Density-matrix bounds for triplet CNP as C–N–P bends, (6e, 6o)

The model geometry, chosen for the triplet, is linear, with these bond lengths in Å: C–N 1.19; P–N 1.67. From there the angle C–N–P is set to θ = 90°, 105°, 120°, 135°, 150°, 165° and 180°. At each point H is the Coulomb Hamiltonian of 6 electrons in the 6 natural orbitals of a ³A″ CASSCF/cc-pVDZ solution, with 11 inner orbitals (10 a′, 1 a″) kept full. This finite model is defined by its integrals in double precision, and its lower bounds say nothing about the continuum.

Orbitals at 165° (Cs labels; main atomic weights):
1 (a″): π(C–N); N 2p 67%, C 2p 27%
2 (a′): in-plane π(C–N); N 2p 66%, C 2p 27%
3 (a″): P 3pπ
4 (a′): P 3p
5 (a′): in-plane π*(C–N); C 2p 62%, N 2p 30%
6 (a″): π*(C–N); C 2p 62%, N 2p 31%

E(θ) is H's lowest triplet eigenvalue, in millihartree (mEh) from −433.000 hartree. The correlation energy will mean its depth below Φ, the high-spin determinant of these orbitals with most weight in that state. How do the lower bounds hold up along this path, and what do they prove about its shape?

Energy bounds are rounded outwards (lower ones down, upper ones up). The gaps and percentages that follow come from the printed numbers.

⟨H⟩ is linear in the one- and two-electron density matrices (the moments), so its minimum under conditions that every state obeys is a lower bound, here certified in interval arithmetic. The minimizing moments are called the optimum. With annihilators a, occupations n = a†a and their total N, ⟨B†B⟩ ≥ 0 for any linear combination B of monomials aa (D), a†a† (Q) or a†a (G). For aaa (T1) or a†aa (T2), the three-electron terms cancel in ⟨B†B + BB†⟩ ≥ 0. With S_z = S = 1, the sum rules are ⟨X(N↑ − 4)⟩ = ⟨X(N↓ − 2)⟩ = ⟨XS₊⟩ = 0 for X = 1 or a†a.

Full CI gives the trial state Ψ (³A″), which is numerically exact, so the gaps below are the lower bounds' own slack.
θ | natural occupations | weight of Φ | correlation energy | E ≤
90° | 1.96 1.95 1.00 1.00 0.05 0.03 | 0.96 | 61.4 | −14.468
105° | 1.96 1.95 1.00 1.00 0.05 0.04 | 0.95 | 63.8 | −32.900
120° | 1.96 1.95 1.00 1.00 0.05 0.04 | 0.95 | 66.0 | −47.199
135° | 1.95 1.95 1.00 1.00 0.05 0.05 | 0.95 | 67.6 | −57.919
150° | 1.95 1.95 1.00 1.00 0.05 0.05 | 0.95 | 68.3 | −65.004
165° | 1.95 1.95 1.00 1.00 0.05 0.05 | 0.95 | 68.4 | −68.862
180° | 1.95 1.95 1.00 1.00 0.05 0.05 | 0.95 | 68.4 | −70.059

Lower bounds, with each gap as a share of the correlation energy:
θ | DQ | DQG | DQG+T1 | DQG+T1+T2
90° | −165.7 (246%) | −16.85 (3.9%) | −15.566 (1.8%) | −14.712 (0.40%)
105° | −190.8 (247%) | −35.09 (3.4%) | −34.089 (1.9%) | −33.194 (0.46%)
120° | −212.9 (251%) | −49.38 (3.3%) | −48.452 (1.9%) | −47.512 (0.47%)
135° | −229.3 (254%) | −60.24 (3.4%) | −59.274 (2.0%) | −58.271 (0.52%)
150° | −239.7 (256%) | −67.48 (3.6%) | −66.446 (2.1%) | −65.398 (0.58%)
165° | −245.2 (258%) | −71.43 (3.8%) | −70.355 (2.2%) | −69.281 (0.61%)
180° | −247.0 (259%) | −72.67 (3.8%) | −71.569 (2.2%) | −70.484 (0.62%)
mean seconds | 0.08 | 0.2 | 0.3 | 1.9

Next is the DQG optimum, uncertified. An eigenvalue is the least value of a condition's mean square over B with coefficients of norm 1 (– if above −10⁻⁵).
θ | DQG gap | largest difference from Ψ's occupations | T1 eigenvalue | T2 eigenvalue | gap closed by T1
90° | 2.382 | 0.0045 | −0.0035 | −0.0054 | 54%
105° | 2.19 | 0.0043 | −0.0029 | −0.0048 | 46%
120° | 2.181 | 0.0045 | −0.0028 | −0.0044 | 43%
135° | 2.321 | 0.0048 | −0.0026 | −0.0040 | 42%
150° | 2.476 | 0.0050 | −0.0024 | −0.0036 | 42%
165° | 2.568 | 0.0051 | −0.0021 | −0.0031 | 42%
180° | 2.611 | 0.0052 | −0.0020 | −0.0031 | 42%

At 90°, Ψ has the leading weights |221100⟩ 0.956, |201120⟩ 0.013, |111111⟩ 0.012 (digits are occupations of that point's natural orbitals, in order). The DQG optimum violates T2, for example on orbitals 1 [in-plane π(C–N)], 2 [π(C–N, P–N)], 3 [on P], 4 [P 3pπ] and 6 [in-plane π*(C–N)]. Take B₁ = a†₄↓a₃↑a₁↑ and B₂ = a†₂↓a₆↑a₁↑ (braces are anticommutators).
rounded mean of | Ψ | DQG
{B₁†, B₁} = n₁↑n₃↑(1−n₄↓) + (1−n₁↑)(1−n₃↑)n₄↓ = n₄↓ + n₁↑n₃↑ − n₁↑n₄↓ − n₃↑n₄↓ | 0.9804 | 0.9811
{B₂†, B₂} = n₁↑(1−n₂↓)n₆↑ + (1−n₁↑)n₂↓(1−n₆↑) | 0.0024 | 0.0012
{B₁†, B₂} = −[n₁↑ + (1−n₁↑)]a†₂↓a†₃↑a₆↑a₄↓ = −a†₂↓a†₃↑a₆↑a₄↓ | −0.0384 | −0.0552
In the last column the cross term's size exceeds the Cauchy–Schwarz limit √(0.9811×0.0012) = 0.0343. For B = B₁ + 12B₂, ⟨B†B + BB†⟩ = 0.9811 + 144×0.0012 − 24×0.0552 = −0.1709, against 0.4044 in Ψ. Alone, this 2×2 block, the better of two tried, gives E ≥ −16.81, closing 1.7% of the gap.

At 165°, Ψ has the leading weights |221100⟩ 0.949, |111111⟩ 0.017, |201120⟩ 0.012. The DQG optimum violates T1, for example on orbitals 1 [π(C–N)], 2 [in-plane π(C–N)], 3 [P 3pπ] and 4 [P 3p]. Take B₁ = a₃↑a₂↓a₁↓, B₂ = a₄↓a₃↓a₁↑ and B₃ = a₄↓a₃↓a₃↑, with {B₁†, B₂} = 0.
rounded mean of | Ψ | DQG
{B₁†, B₁} = n₁↓n₂↓n₃↑ + (1−n₁↓)(1−n₂↓)(1−n₃↑) = 1 − n₁↓ − n₂↓ − n₃↑ + n₁↓n₂↓ + n₁↓n₃↑ + n₂↓n₃↑ | 0.9533 | 0.9493
{B₂†, B₂} = n₁↑n₃↓n₄↓ + (1−n₁↑)(1−n₃↓)(1−n₄↓) | 0.0221 | 0.0236
{B₃†, B₃} = n₃↑n₃↓n₄↓ + (1−n₃↑)(1−n₃↓)(1−n₄↓) | 0.0025 | 0.0024
{B₁†, B₃} = [n₃↑ + (1−n₃↑)]a†₁↓a†₂↓a₄↓a₃↓ = a†₁↓a†₂↓a₄↓a₃↓ | 0.0169 | 0.0296
{B₂†, B₃} = [n₃↓n₄↓ − (1−n₃↓)(1−n₄↓)]a†₁↑a₃↑ = −(1 − n₃↓ − n₄↓)a†₁↑a₃↑ | 0.0066 | 0.0074
For B = B₁ + 6B₂ − 21B₃, the last column gives ⟨B†B + BB†⟩ = 0.9493 + 36×0.0236 + 441×0.0024 − 42×0.0296 − 252×0.0074 = −0.2507, against 0.4784 in Ψ. Alone, this 3×3 block gives E ≥ −71.38, closing 1.9% of the gap.

That optimum also violates T2, for example on orbitals 1 [π(C–N)], 2 [in-plane π(C–N)], 3 [P 3pπ], 4 [P 3p], 5 [in-plane π*(C–N)] and 6 [π*(C–N)]. Take B₁ = a†₂↑a₁↓a₁↑, B₂ = a†₅↑a₆↑a₁↓ and B₃ = a†₄↑a₃↑a₁↓.
rounded mean of | Ψ | DQG
{B₁†, B₁} = n₁↑n₁↓(1−n₂↑) + (1−n₁↑)(1−n₁↓)n₂↑ = n₂↑ + n₁↑n₁↓ − n₁↑n₂↑ − n₁↓n₂↑ | 0.02446 | 0.02522
{B₂†, B₂} = n₁↓(1−n₅↑)n₆↑ + (1−n₁↓)n₅↑(1−n₆↑) | 0.01396 | 0.01551
{B₃†, B₃} = n₁↓n₃↑(1−n₄↑) + (1−n₁↓)(1−n₃↑)n₄↑ | 0.00508 | 0.00686
{B₁†, B₂} = −[n₁↓ + (1−n₁↓)]a†₁↑a†₅↑a₆↑a₂↑ = −a†₁↑a†₅↑a₆↑a₂↑ | 0.01631 | 0.01824
{B₁†, B₃} = −[n₁↓ + (1−n₁↓)]a†₁↑a†₄↑a₃↑a₂↑ = −a†₁↑a†₄↑a₃↑a₂↑ | −0.00041 | −0.00028
{B₂†, B₃} = [n₁↓ + (1−n₁↓)]a†₄↑a†₆↑a₅↑a₃↑ = a†₄↑a†₆↑a₅↑a₃↑ | 0.00313 | 0.00435
For B = 2B₁ − 3B₂ + 2B₃, the last column gives ⟨B†B + BB†⟩ = 4×0.02522 + 9×0.01551 + 4×0.00686 − 12×0.01824 − 8×0.00028 − 12×0.00435 = −0.00541, against 0.00724 in Ψ. Alone, this 3×3 block gains next to nothing.

At 180°, where the DQG gap is largest in mEh, Ψ has the leading weights |221100⟩ 0.949, |111111⟩ 0.017, |021120⟩ 0.011. The DQG optimum violates T1, for example on orbitals 1, 2 [π(C–N)] and 3, 4 [P 3pπ]. Take B₁ = a₄↑a₂↓a₁↓, B₂ = a₄↓a₃↓a₂↑ and B₃ = a₄↓a₄↑a₃↓, with {B₁†, B₂} = 0.
rounded mean of | Ψ | DQG
{B₁†, B₁} = n₁↓n₂↓n₄↑ + (1−n₁↓)(1−n₂↓)(1−n₄↑) = 1 − n₁↓ − n₂↓ − n₄↑ + n₁↓n₂↓ + n₁↓n₄↑ + n₂↓n₄↑ | 0.9532 | 0.9491
{B₂†, B₂} = n₂↑n₃↓n₄↓ + (1−n₂↑)(1−n₃↓)(1−n₄↓) | 0.0221 | 0.0236
{B₃†, B₃} = n₃↓n₄↑n₄↓ + (1−n₃↓)(1−n₄↑)(1−n₄↓) | 0.0025 | 0.0024
{B₁†, B₃} = −[n₄↑ + (1−n₄↑)]a†₁↓a†₂↓a₄↓a₃↓ = −a†₁↓a†₂↓a₄↓a₃↓ | 0.0174 | 0.0305
{B₂†, B₃} = −[n₃↓n₄↓ − (1−n₃↓)(1−n₄↓)]a†₂↑a₄↑ = (1 − n₃↓ − n₄↓)a†₂↑a₄↑ | 0.0066 | 0.0074
For B = B₁ + 6B₂ − 20B₃, the last column gives ⟨B†B + BB†⟩ = 0.9491 + 36×0.0236 + 400×0.0024 − 40×0.0305 − 240×0.0074 = −0.2373, against 0.4688 in Ψ. Alone, this 3×3 block gives E ≥ −72.61, closing 2.3% of the gap.

That optimum also violates T2, for example on orbitals 1, 2 [π(C–N)], 3 [P 3pπ] and 5, 6 [π*(C–N)]. Take B₁ = a†₃↑a₅↓a₃↓, B₂ = a†₂↑a₆↓a₃↓, B₃ = a†₁↑a₅↓a₃↓ and B₄ = a†₅↑a₃↓a₁↓.
rounded mean of | Ψ | DQG
{B₁†, B₁} = (1−n₃↑)n₃↓n₅↓ + n₃↑(1−n₃↓)(1−n₅↓) = n₃↑ − n₃↑n₃↓ − n₃↑n₅↓ + n₃↓n₅↓ | 0.97324 | 0.96955
{B₂†, B₂} = (1−n₂↑)n₃↓n₆↓ + n₂↑(1−n₃↓)(1−n₆↓) | 0.96546 | 0.96253
{B₃†, B₃} = (1−n₁↑)n₃↓n₅↓ + n₁↑(1−n₃↓)(1−n₅↓) | 0.96539 | 0.96236
{B₄†, B₄} = n₁↓n₃↓(1−n₅↑) + (1−n₁↓)(1−n₃↓)n₅↑ | 0.01370 | 0.01456
{B₁†, B₂} = −[n₃↓ + (1−n₃↓)]a†₂↑a†₅↓a₆↓a₃↑ = −a†₂↑a†₅↓a₆↓a₃↑ | −0.00133 | −0.00162
{B₁†, B₃} = −[n₃↓n₅↓ − (1−n₃↓)(1−n₅↓)]a†₁↑a₃↑ = (1 − n₃↓ − n₅↓)a†₁↑a₃↑ | 0.00296 | 0.00332
{B₁†, B₄} = −[n₃↓ + (1−n₃↓)]a†₅↑a†₅↓a₃↑a₁↓ = −a†₅↑a†₅↓a₃↑a₁↓ | 0.03272 | 0.03352
{B₂†, B₃} = −[n₃↓ + (1−n₃↓)]a†₁↑a†₆↓a₅↓a₂↑ = −a†₁↑a†₆↓a₅↓a₂↑ | 0.00419 | 0.00530
{B₂†, B₄} = −[n₃↓ + (1−n₃↓)]a†₅↑a†₆↓a₂↑a₁↓ = −a†₅↑a†₆↓a₂↑a₁↓ | −0.01979 | −0.02323
{B₃†, B₄} = [n₃↓ + (1−n₃↓)]a†₅↑a†₅↓a₁↓a₁↑ = a†₅↑a†₅↓a₁↓a₁↑ | −0.10616 | −0.11165
For B = 2B₁ − B₂ − 6B₃ − 51B₄, the last column gives ⟨B†B + BB†⟩ = 4×0.96955 + 0.96253 + 36×0.96236 + 2601×0.01456 + 4×0.00162 − 24×0.00332 − 204×0.03352 + 12×0.00530 − 102×0.02323 − 612×0.11165 = −0.19069, against 1.56734 in Ψ. Alone, this 4×4 block gains next to nothing.

One point's lower bound and another's upper bound enclose E(90°) − E(180°), which the trial energies put at 55.591.
conditions | at least | at most | width over that
DQG | −16.85 − (−70.059) = 53.209 | −14.468 − (−72.67) = 58.202 | 9.0%
DQG+T1 | −15.566 − (−70.059) = 54.493 | −14.468 − (−71.569) = 57.101 | 4.7%
DQG+T1+T2 | −14.712 − (−70.059) = 55.347 | −14.468 − (−70.484) = 56.016 | 1.2%
DQG+T1+T2 proves that 180° is the lowest of these points in this orbital space, whereas DQG+T1 cannot rule out 165°.